Is there a complete gap above band 2 of a rectangular lattice with plane group p2gg?

An atom in the infinite continuum has H = −∇² + V with

V = 6 cos x cos y − 4 sin 2x sin y.

The coordinates are the phases bᵢ·r of the cell's reciprocal basis, so ∇² = ∂x² + 1.5∂y², with energies in units of ħ²b₁²/2m. Reciprocal vectors G = (h, j) have integer entries, and |G|² = h² + 1.5j². Bound Δ = min E₃(k) − max E₂(k), over the whole Brillouin zone of the primitive cell.

Bounds are rounded outwards (lower ones down, upper ones up), and squared distances are rounded up. Percentages and bounds on Δ come from the printed numbers, unless marked “before rounding” or “by slope”.

Term by term V ≥ −(6×1 + 4×1) = −10, and subdividing the cell proves V ≥ v = −6.26. Treated as separate oscillators (uncertified), the wells give no gap above band 2, to the digits shown.

well at (in units of π) | per primitive cell | V | curvatures κ | quanta √(2κ) | lowest level
(0.15, 0.82) | 4 | −6.25 | 3.86, 17.0 | 2.78, 5.83 | −1.95

Symmetry and time reversal leave 1/4 of the zone, a quadrilateral with corners Γ = (0, 0), X = (1/2, 0), Y = (0, 1/2) and S = (1/2, 1/2), where |k|² ≤ 5/8. Plane waves up to a cutoff give upper bounds. On the rest H(k) ≥ d(G) = (|G| − |k|max)² − 6.26. If every d exceeds −0.9, subtracting Σ V|G⟩⟨G|V/(d + 0.9) over them (Schur) gives a lower matrix, whose levels below −0.9 are lower bounds at every k. Where a coarse search puts the edges, the two matrices give:

G² up to | waves | least d | E₂ at Γ | E₃ at Γ
4 | 11 | (√5.5 − 0.791)² − 6.26 ≈ −3.8 | ≤ −2.00, no lower bound | ≤ −0.14, no lower bound
9 | 23 | (√10 − 0.791)² − 6.26 ≈ −0.6 | [−14.19, −2.54] | [−8.56, −0.93]
17.5 | 51 | (√22 − 0.791)² − 6.26 ≈ 8.9 | [−2.773, −2.749] | [−1.133, −1.101]
38.5 | 103 | (√40 − 0.791)² − 6.26 ≈ 24.4 | [−2.75961, −2.75953] | [−1.11504, −1.11493]

With 103 waves, the symmetry points and corners show that Δ ≤ −1.11 + 2.76 = 1.65:

k | levels for V = 0 | lower bands, roughly | E₂ | E₃
Γ | 0, 1 (×2) | −2.9 | [−2.76, −2.75] | [−1.12, −1.11]
X | 1/4 (×2), 7/4 (×4) | −2.8 | [−2.82, −2.81] | [−1.02, −1.01]
Y | 3/8 (×2), 11/8 (×4) | −2.8 | [−2.81, −2.80] | [−1.03, −1.02]
S | 5/8 (×4) | −2.8 | [−2.81, −2.80] | [−1.04, −1.03]

In between, use that H(k) − |k|² is affine in k. Cut the domain into six cells and freeze the two lowest states of each centre. Their top Ritz value is at least E₂ and convex in k, so the corners prove E₂ ≤ −2.70:

corners | top Ritz value there
Γ, (0, 1/4), (1/4, 1/4) | −2.70, −2.75, −2.74
Γ, (1/4, 0), (1/4, 1/4) | −2.71, −2.75, −2.73
(0, 1/4), Y, (1/4, 1/4) | −2.75, −2.75, −2.73
(1/4, 0), X, (1/4, 1/4) | −2.75, −2.77, −2.72
(1/4, 1/4), Y, S | −2.74, −2.72, −2.72
(1/4, 1/4), X, S | −2.75, −2.70, −2.70

For E₃, cut the domain afresh, and in each cell add to the lower matrix a large multiple of the projector on the centre's two lowest states. That has rank two, so the least eigenvalue μ is still at most E₃. For any point c, μ − |k − c|² is concave in k, so its least value at the corners bounds the whole cell. With rounded entries this gives E₃ ≥ −1.20:

corners | μ there | c | squared distance to c | least difference
Γ, (0, 1/4), (1/4, 1/4) | −1.14, −1.10, −1.10 | (0.09, 0.09) | 0.03, 0.05, 0.07 | −1.17
Γ, (1/4, 0), (1/4, 1/4) | −1.15, −1.10, −1.10 | (0.09, 0.09) | 0.03, 0.04, 0.07 | −1.18
(0, 1/4), Y, (1/4, 1/4) | −1.10, −1.07, −1.10 | (0.12, 0.34) | 0.03, 0.06, 0.03 | −1.13
(1/4, 0), X, (1/4, 1/4) | −1.10, −1.05, −1.10 | (0.27, 0.12) | 0.03, 0.08, 0.03 | −1.13
(1/4, 1/4), Y, S | −1.09, −1.09, −1.10 | (0.26, 0.46) | 0.07, 0.07, 0.06 | −1.16
(1/4, 1/4), X, S | −1.09, −1.09, −1.11 | (0.5, 0.26) | 0.07, 0.11, 0.09 | −1.20

Conversely, E₂ ≥ −2.75961 at Γ and E₃ ≤ −1.11493 there too, so Δ ≤ 1.64468. The slack is the distance to that, as a share of its size. Now bisect the worst cell repeatedly, each half keeping its parent's bound if that is better. Here the corner values and distances aren't rounded. For comparison, the last column uses only that √(E + 6.26) has slope at most 1 in k, with at least as many cells.

cells | max E₂ ≤ | min E₃ ≥ | Δ ≥ | slack | time | Δ ≥, by slope
2 + 2 | −2.54 | −1.36 | 1.18 | 28% | 25 ms | −1.94
6 + 6 | −2.70 | −1.19 | 1.51 | 8.2% | 0.1 s | −0.55
24 + 24 | −2.7521 | −1.1164 | 1.6357 | 0.55% | 0.4 s | 0.53
100 + 100 | −2.75951 | −1.11504 | 1.64447 | 0.013% | 1.8 s | 1.12

So 1.64447 ≤ Δ ≤ 1.64468, and the gap is complete. Before rounding, the cutoff's uncertainty in the two levels behind the upper bound makes up 93% of this interval. Discarding the cells whose bounds rule them out puts the maximum within 0.12 of Γ and the minimum within 0.077 of Γ, up to symmetry.

The same proof at other depths gives:

V scaled by | max E₂ | min E₃ | Δ
0.25 | [0.35, 0.36] | [0.77, 0.78] | [0.41, 0.43]
0.5 | [−0.61, −0.60] | [0.39, 0.40] | [0.99, 1.01]
0.75 | [−1.66, −1.65] | [−0.28, −0.27] | [1.37, 1.39]
1 | [−2.75961, −2.75951] | [−1.11504, −1.11493] | [1.64447, 1.64468]